Do 4sσ and 5gσ cross in LiH³⁺?

An electron in ℝ³ has H = −½Δ − 3/r_A − 1/r_B in atomic units, with A and B fixed R apart. In ξ = (r_A+r_B)/R and η = (r_B−r_A)/R, the level 4sσ has axial angular momentum m = 0, 3 nodes in ξ and no node in η, and 5gσ has m = 0, no node in ξ and 4 nodes in η (the names are those of the united atom). Are their energies E(R) ever equal?

Bounds are rounded outwards (lower ones down, upper ones up). The column "apart by at least" and the percentage come from the printed bounds.

4sσ starts from charge 4's 4s as −1/2 + (1/2)R². At large R, 4sσ becomes A's n = 4 parabolic state with n₁ = 3, n₂ = 0, at −9/32. There it is about −9/32 − 1/R + 6/R².
5gσ starts from charge 4's 5g as −8/25 − 0.001108R². 1sσ, 2pσ, 3dσ, 4fσ and 5gσ never cross, so at large R they end at −9/2 (n = 1 on A), −9/8 (n = 2 on A), −1/2 (n = 1 on B), −1/2 (n = 3 on A) and −9/32 (n = 4 on A), 5gσ with parabolic numbers n₁ = 0, n₂ = 3. There it is about −9/32 − 1/R − 6/R².
These series put 4sσ lower at small R and 5gσ lower at large R.

With E = −2p²/R², 2r_Ar_B(H−E) is the sum of X = −∂(ξ²−1)∂ + p²(ξ²−1) − 4Rξ on ξ > 1 and Y = −∂(1−η²)∂ + p²(1−η²) − 2Rη on |η| < 1. 4sσ pairs X's fourth eigenvalue α with Y's lowest β, and 5gσ the lowest with the fifth. As α + β grows with p and vanishes at the level, a level is above a trial energy exactly when its α + β > 0 there. On Laguerre and Legendre series, X and Y are diagonal plus a sum of squares. Dropping the squares beyond a cut gives exact floors under α and β, and zeroing the coefficients beyond it gives ceilings.
At R = 4 and p = 1.7, 4sσ has α ≤ 2 and β ≤ −3, so α + β ≤ −1; 5gσ has α ≥ −20.9 and β ≥ 21.8, so α + β ≥ 0.9. So 4sσ < −2(1.7/4)² < 5gσ.
At R = 7 and p = 3.1, 4sσ has α ≥ 9 and β ≥ −7, so α + β ≥ 2; 5gσ has α ≤ −26.9 and β ≤ 26.0, so α + β ≤ −0.9. So 5gσ < −2(3.1/7)² < 4sσ.
Hence they cross between 4 and 7. At 7, cuts at N Laguerre and L Legendre terms give:
N | L | 5gσ | 4sσ | apart by at least | time
5 | 6 | [−0.472, −0.388] | [−0.360, −0.359] | 0.028 | 10 ms
5 | 8 | [−0.4268, −0.4178] | [−0.3595, −0.3593] | 0.0583 | 10 ms

Bisecting [4, 7], with cuts that enclose each level to 1/30 of their difference before rounding:
R | 4sσ | 5gσ | lower | N, L (each the larger of the two levels')
5 | [−0.375, −0.374] | [−0.361, −0.360] | 4sσ | 5, 9
6 | [−0.367, −0.366] | [−0.388, −0.387] | 5gσ | 5, 9
5.5 | [−0.3704, −0.3703] | [−0.3727, −0.3726] | 5gσ | 5, 10
5.2 | [−0.3731, −0.3728] | [−0.3649, −0.3647] | 4sσ | 5, 9
5.4 | [−0.3712, −0.3711] | [−0.3700, −0.3699] | 4sσ | 6, 10
5.45 | [−0.37077, −0.37075] | [−0.37131, −0.37129] | 5gσ | 6, 10
5.42 | [−0.37102, −0.37100] | [−0.37049, −0.37048] | 4sσ | 6, 10
5.44 | [−0.37085, −0.37083] | [−0.37104, −0.37102] | 5gσ | 6, 10
5.43 | [−0.37093, −0.37092] | [−0.37076, −0.37075] | 4sσ | 6, 10
A crossing lies in [5.43, 5.44], a range of 0.18%. The product RE falls as R grows, by the virial theorem, so the energy there is between 5.44×(−0.37084)/5.43 ≥ −0.3716 and 5.43×(−0.37092)/5.44 ≤ −0.3702, using long cuts for 4sσ's floor at 5.44 and its ceiling at 5.43.

There, uncertified, 4sσ has kinetic energy 0.325, ⟨ξ⟩ = 2.24 and ⟨η⟩ = 0.83 in its eigenfunctions of X and Y, and 5gσ has 0.518, 1.72 and −0.13, so the slopes differ by 0.193/5.43 ≈ 0.036. Both have m = 0, yet the non-crossing rule fails, because α is a further conserved quantity: about 5.04 for 4sσ and −23.5 for 5gσ.

Since RE falls, on a stretch [x, y] the difference 4sσ − 5gσ is at least (y × 4sσ's floor at y − x × 5gσ's ceiling at x)/y:
on [12.5, 15], (12.5×0.435 − 15×0.33)/15 ≥ 0.0325;
on [10.3, 12.5], (10.3×0.45 − 12.5×0.34)/12.5 ≥ 0.0308;
on [9, 10.3], (9×0.45 − 10.3×0.35)/10.3 ≥ 0.0432;
on [7.6, 9], (7.6×0.43 − 9×0.35)/9 ≥ 0.0131;
on [7, 7.6], (7×0.418 − 7.6×0.356)/7.6 ≥ 0.0290.
That excludes a crossing from 7 to 15.